Is the CCSD density matrix that of any state? 1,4-dioxin (C₄H₄O₂) with C1–H1 at 1.3 Å, (8e, 8o)

The model geometry is planar D2h, with these bond lengths in Å: C1–C2, C3–C4 1.32; C1–O2, C2–O1, C3–O1, C4–O2 1.39; C1–H1, C2–H2, C3–H3, C4–H4 1.08. Angles: C3–O1–C2 112°, H2–C2–O1 112°. From there C1–H1 is set to 1.3 Å, the pieces moving rigidly. H is the Coulomb Hamiltonian of 8 electrons in the 8 natural orbitals of a ¹A′ CASSCF/6-31G solution, with 18 inner orbitals (16 a′, 2 a″) kept full. This finite model is defined by its integrals in double precision, and its lower bounds say nothing about the continuum.

Orbitals (Cs labels; main atomic weights):
1 (a′): σ(C3–C4); C3/C4 2p 70%, C3/C4 2s 27%
2 (a′): σ(C1–H1); H1 1s 44%, C1 2p 39%
3 (a″): π(C3–C4); C3 2p 48%, C4 2p 48%
4 (a″): π(C1–C2); C1 2p 48%, C2 2p 47%
5 (a″): π*(C1–C2); C1 2p 39%, C2 2p 39%
6 (a″): π*(C3–C4); C3/C4 2p 74%, C1/C2 2p 16%
7 (a′): σ*(C1–H1); H1 1s 54%, C1 2p 26%
8 (a′): σ*(C3–C4); C3/C4 2s 53%, C3/C4 2p 43%

The determinant Φ with occupations |22220000⟩ lies at −303.2726 hartree. E is H's lowest singlet eigenvalue, in millihartree (mEh) from there, and −E will be called the correlation energy. Which positivity conditions do the CCSD moments break, and does that take the CCSD energy below E?

Energy bounds are rounded outwards (lower ones down, upper ones up), and the Hartree–Fock, MP2, CCSD and CCSD(T) energies towards E. The bounds' gaps, and the percentages that follow, come from the printed numbers.

⟨H⟩ is linear in the one- and two-electron density matrices (the moments), so its minimum under conditions that every state obeys is a lower bound, here certified in interval arithmetic. The minimizing moments are called the optimum. With annihilators a, occupations n = a†a and their total N, ⟨B†B⟩ ≥ 0 for any linear combination B of monomials aa (D), a†a† (Q) or a†a (G). For aaa (T1) or a†aa (T2), the three-electron terms cancel in ⟨B†B + BB†⟩ ≥ 0. The moments are spin-invariant, and obey the sum rules ⟨X(N − 8)⟩ = ⟨XS_z⟩ = 0 for X = 1 or a†a.

Full CI (900 ¹A′ functions) gives a state Ψ with the leading weights |22220000⟩ 0.895, |22202000⟩ 0.028, |22020200⟩ 0.017, |20220020⟩ 0.015, |22021100⟩ 0.011, |22201100⟩ 0.0097. Ψ proves E ≤ −115.615 and is numerically exact, so a lower bound's gap to that is its own slack. MP2, CCSD (iterated from the CISD amplitudes) and CCSD(T) are floating-point values for the same H, on the restricted Hartree–Fock solution that Φ relaxes to. Its HOMO–LUMO gap is 0.58 hartree. In mEh from Φ, it lies at −0.023, MP2 at −78.761, CCSD at −115.376 and CCSD(T) at −115.408.

The CCSD moments are symmetrized matrix elements between its left (Λ) and right states. They obey the sum rules and give its energy, but since the two states differ, squares need not be positive. Like the optima, they are uncertified. In this selection, n with no arrow counts both spins, and S is an orbital's spin.
rounded mean of | Ψ | CCSD | DQG+T1+T2 | DQG
n₁ | 1.983 | 1.983 | 1.983 | 1.982
n₂ | 1.962 | 1.962 | 1.962 | 1.960
n₃ | 1.925 | 1.925 | 1.925 | 1.919
n₄ | 1.912 | 1.912 | 1.912 | 1.908
n₅ | 0.093 | 0.092 | 0.093 | 0.098
n₆ | 0.071 | 0.070 | 0.071 | 0.075
n₇ | 0.038 | 0.038 | 0.038 | 0.040
n₈ | 0.017 | 0.017 | 0.017 | 0.018
a†₅↑a†₅↓a₄↓a₄↑ | −0.168 | −0.168 | −0.168 | −0.171
a†₆↑a†₆↓a₃↓a₃↑ | −0.132 | −0.132 | −0.132 | −0.134
a†₇↑a†₇↓a₂↓a₂↑ | −0.128 | −0.128 | −0.128 | −0.135
S₅·S₆ | −0.016 | −0.017 | −0.016 | −0.018
S₁·S₈ | −0.005 | −0.005 | −0.005 | −0.006

An eigenvalue is the least value of a condition's mean square over B with coefficients of norm 1. For the CCSD moments:
condition | eigenvalue | its operator B
D | −0.00017 | 0.70 a₆↓a₆↑ − 0.42 a₇↓a₇↑ + 0.35 a₆↓a₅↑ − 0.35 a₆↑a₅↓ + 0.26 a₅↓a₅↑ + …
Q | −0.00013 | 0.69 a†₄↑a†₄↓ − 0.65 a†₂↑a†₂↓ + 0.18 a†₃↑a†₄↓ − 0.18 a†₃↓a†₄↑ + 0.12 a†₅↑a†₅↓ + …
G | −0.00022 | 0.52 a†₂↑a₇↑ + 0.52 a†₂↓a₇↓ + 0.37 a†₄↑a₅↑ + 0.37 a†₄↓a₅↓ + 0.27 a†₄↑a₆↑ + …
T1 | above −10⁻⁵ | –
T2 | −0.00056 | 0.39 n₅↓a₅↑ + 0.33 n₆↓a₅↑ + 0.27 n₃↑a₆↑ − 0.20 n₄↑a₆↑ − 0.20 n₄↑a₅↑ + …

CCSD violates D, for example on orbitals 2 [σ(C1–H1)], 5 [π*(C1–C2)] and 7 [σ*(C1–H1)]. Take B₁ = a₂↓a₂↑, B₂ = a₅↓a₅↑ and B₃ = a₇↓a₇↑.
rounded mean of | Ψ | CCSD
B₁†B₁ = n₂↑n₂↓ | 0.97905 | 0.97898
B₂†B₂ = n₅↑n₅↓ | 0.03269 | 0.03204
B₃†B₃ = n₇↑n₇↓ | 0.01679 | 0.01674
B₁†B₂ = a†₂↑a†₂↓a₅↓a₅↑ | −0.01043 | −0.01022
B₁†B₃ = a†₂↑a†₂↓a₇↓a₇↑ | −0.12801 | −0.12806
B₂†B₃ = a†₅↑a†₅↓a₇↓a₇↑ | 0.00248 | 0.00252
For B = 3B₁ − B₂ + 23B₃, the last column gives ⟨B†B⟩ = 9×0.97898 + 0.03204 + 529×0.01674 + 6×0.01022 − 138×0.12806 − 46×0.00252 = −0.02856, against 0.00917 in Ψ.

CCSD violates Q, for example on orbitals 2 [σ(C1–H1)], 4 [π(C1–C2)] and 7 [σ*(C1–H1)]. Take B₁ = a†₇↑a†₇↓, B₂ = a†₄↑a†₄↓ and B₃ = a†₂↑a†₂↓.
rounded mean of | Ψ | CCSD
B₁†B₁ = (1−n₇↑)(1−n₇↓) = 1 − n₇↑ − n₇↓ + n₇↑n₇↓ | 0.97917 | 0.97910
B₂†B₂ = (1−n₄↑)(1−n₄↓) = 1 − n₄↑ − n₄↓ + n₄↑n₄↓ | 0.04134 | 0.04116
B₃†B₃ = (1−n₂↑)(1−n₂↓) = 1 − n₂↑ − n₂↓ + n₂↑n₂↓ | 0.01691 | 0.01685
B₁†B₂ = a₇↓a₇↑a†₄↑a†₄↓ = a†₄↑a†₄↓a₇↓a₇↑ | −0.00674 | −0.00660
B₁†B₃ = a₇↓a₇↑a†₂↑a†₂↓ = a†₂↑a†₂↓a₇↓a₇↑ | −0.12801 | −0.12806
B₂†B₃ = a₄↓a₄↑a†₂↑a†₂↓ = a†₂↑a†₂↓a₄↓a₄↑ | 0.00340 | 0.00341
For B = 2B₁ − B₂ + 15B₃, the last column gives ⟨B†B⟩ = 4×0.97910 + 0.04116 + 225×0.01685 + 4×0.00660 − 60×0.12806 − 30×0.00341 = −0.01069, against 0.00713 in Ψ.

CCSD violates G, for example on orbitals 1 [σ(C3–C4)], 3 [π(C3–C4)], 6 [π*(C3–C4)] and 8 [σ*(C3–C4)]. Take B₁ = a†₈↑a₁↓, B₂ = a†₃↑a₆↓ and B₃ = a†₁↑a₈↓.
rounded mean of | Ψ | CCSD
B₁†B₁ = n₁↓(1−n₈↑) = n₁↓ − n₁↓n₈↑ | 0.98711 | 0.98723
B₂†B₂ = (1−n₃↑)n₆↓ = n₆↓ − n₃↑n₆↓ | 0.02531 | 0.02477
B₃†B₃ = (1−n₁↑)n₈↓ = n₈↓ − n₁↑n₈↓ | 0.00405 | 0.00391
B₁†B₂ = a†₁↓a₈↑a†₃↑a₆↓ = −a†₁↓a†₃↑a₈↑a₆↓ | 0.02200 | 0.02211
B₁†B₃ = a†₁↓a₈↑a†₁↑a₈↓ = −a†₁↑a†₁↓a₈↓a₈↑ | 0.05750 | 0.05712
B₂†B₃ = a†₆↓a₃↑a†₁↑a₈↓ = −a†₁↑a†₆↓a₈↓a₃↑ | 0.00515 | 0.00526
For B = B₁ + 3B₂ − 18B₃, the last column gives ⟨B†B⟩ = 0.98723 + 9×0.02477 + 324×0.00391 + 6×0.02211 − 36×0.05712 − 108×0.00526 = −0.01474, against 0.03290 in Ψ.

The lower bounds L are:
conditions | L | gap over −E | seconds
DQ | −1321.312 | 1043% | 0.2
DQG | −120.054 | 3.8% | 0.3
DQG+T1 | −116.644 | 0.89% | 0.8
DQG+T1+T2 | −115.689 | 0.064% | 5.9
Each comes with an identity ⟨H⟩ − L = a sum of squares, which holds for any moments that obey the sum rules. Split by condition, the certificates found give, in mEh:
certificate | moments | D | Q | G | T1 | T2 | rounding | ⟨H⟩ − L
DQ | Ψ | 592.200 | 613.495 | – | – | – | 0.002 | 1205.697
DQ | CCSD | 592.516 | 613.420 | – | – | – | 0.000 | 1205.936
DQG | Ψ | 0.571 | 0.288 | 3.579 | – | – | 0.001 | 4.439
DQG | CCSD | 0.517 | 0.251 | 3.911 | – | – | −0.001 | 4.678
DQG+T1 | Ψ | 0.107 | 0.028 | 0.741 | 0.152 | – | 0.001 | 1.029
DQG+T1 | CCSD | −0.063 | −0.015 | 1.171 | 0.175 | – | 0.000 | 1.268
DQG+T1+T2 | Ψ | 0.002 | 0.000 | 0.027 | 0.002 | 0.042 | 0.001 | 0.074
DQG+T1+T2 | CCSD | −0.010 | 0.001 | 0.086 | 0.002 | 0.234 | 0.000 | 0.313

CCSD is at least 0.239 mEh above E (about 0.21% of −E), although no state has its moments. CCSD(T) is at least 0.207 mEh above E (about 0.18% of −E). MP2 is at least 36.854 mEh above E (about 32% of −E).